Ground state of 28 particles with the Coulomb repulsion 1/r on an oblate spheroid

28 identical classical particles lie on the spheroid ρ² + (z/0.25)² = 1 (ρ is the distance from the z axis). Each of the 378 pairs adds v = 1/r, with r the straight-line distance. Enclose the lowest energy E₀ over all configurations.

Bounds are rounded outwards (lower ones down, upper ones up). Gaps come from the printed bounds.

The tangent in r² at r = 1.44 gives v ≥ 1.0416 − 0.16745r² (rounded outwards). All points lie in a ball of squared radius 1, so Σ_pairs r² ≤ 784, and E₀ ≥ 262. A regular 28-gon at ρ = 1 has the distances 0.224, 0.445, 0.661, 0.868, 1.064, 1.247, 1.414, 1.564, 1.693, 1.802, 1.888, 1.95, 1.987, 2. Unrounded, they give v = 4.466, 2.247, 1.514, 1.152, 0.9398, 0.8019, 0.7071, 0.6395, 0.5905, 0.5550, 0.5297, 0.5129, 0.5032, 0.5000, so E₀ ≤ 431.5.

The best of 600 numerical descents (point group D4), with its particles grouped by place on the meridian, and with distances and energies from the unrounded positions:
particles | ρ | z | azimuths φ (°) | nearest r | Σv within
4 | 0.511 | 0.215 | 40 130 220 310 | 0.538 | 7.487
20 | 1 | −0.003 to 0.003 | 0 18 36 54 72 90 108 126 144 162 180 198 216 234 252 270 288 306 324 342 | 0.313 | 198.694
4 | 0.511 | −0.215 | 85 175 265 355 | 0.538 | 7.487
Pairs between rows add 82.862 (1 with 2), 21.472 (1 with 3), 82.862 (2 with 3). The total, verified and rounded up, gives E₀ ≤ 400.87.

Let K(x, x′) = Σ_m K_m(s, s′) cos m(φ − φ′), s being the place on the meridian. If each K_m is a positive semidefinite form in a few functions of s, then Σ_ij K, with i = j included, is a sum of squares. Subtracting it and sharing the one-body terms among the pairs gives E₀ ≥ 378 min [v − 2K(x, x′) + W(x) + W(x′)] with W = −K(x, x)/27. With functions adapted to the trial configuration above, a semidefinite program picks K at sampled positions, and the minimum is then bounded rigorously on small cells that cover all positions. Its dual, the relaxed optimum, is a pair distribution that no configuration need have. The table gives its (uncertified) particle count and mean z in zones cut midway between the rows above. Gaps are relative to 28a|v′(a)| = 89.5, with a = 0.313 the median nearest distance.
functions for m = 0, 1, … | relaxed optimum | lower bound | gap | seconds
4 2 1 1 1 1 | 1.1 at 0.24, 25.81 at ≈0, 1.09 at −0.24 | 366.8 | 38% | 6.3
6 3 3 2 1 1 1 1 1 | 2.39 at 0.23, 23.2 at ≈0, 2.41 at −0.23 | 387.4 | 15% | 6.5
8 6 5 4 3 3 2 1 1 1 1 1 | 3.38 at 0.22, 21.24 at ≈0, 3.38 at −0.22 | 395.80 | 5.7% | 7.6
11 9 8 7 6 5 5 4 3 3 2 1 1 1 1 1 | 3.91 at 0.22, 20.19 at ≈0, 3.9 at −0.22 | 400.38 | 0.55% | 33
13 11 11 9 9 8 7 6 5 5 4 3 3 2 2 1 1 1 1 1 | 4 at 0.21, 20 at ≈0, 4 at −0.21 | 400.75 | 0.13% | 59

A harmonic costs nothing on a thin ring where its own sum vanishes. On the trial's largest row, the unrounded angles give Σ_ij cos m(φ − φ′) = 0, 0, 0, 3×10⁻⁸, 0, 0, 0, 0.0006, 0, 0, 0, 0.001, 0, 0 for m = 1 to 14. Most of the best kernel's gap of 0.12 is lost in passing from sampled positions to whole cells.

The number n of particles with |z| < 0.25 cos(9π/32) ≈ 0.159 is 20 in the trial and 20 in the best kernel's relaxed optimum. Once n is fixed, pairs with two, one or no particles there can have separate minima. For n = 20 a new kernel gives 190 × 1.06159 + 160 × 1.05874 + 28 × 1.05886 ≥ 400.74. One more kernel is made for n = 0 to 19 together and one for n = 21 to 28 together (157 s in all), and each n takes the best bound from any kernel, the earlier ones included:
n | E, at least
0 to 17 | 402.37
18 | 401.75
19 | 401.12
20 | 400.75
21 | 400.80
22 | 401.24
23 to 28 | 401.84
Bounds above 400.87 rule out all but n = 20 and 21 for a ground state. In all, 400.75 ≤ E₀ ≤ 400.87, a gap of 0.13% against the tangent's 155%.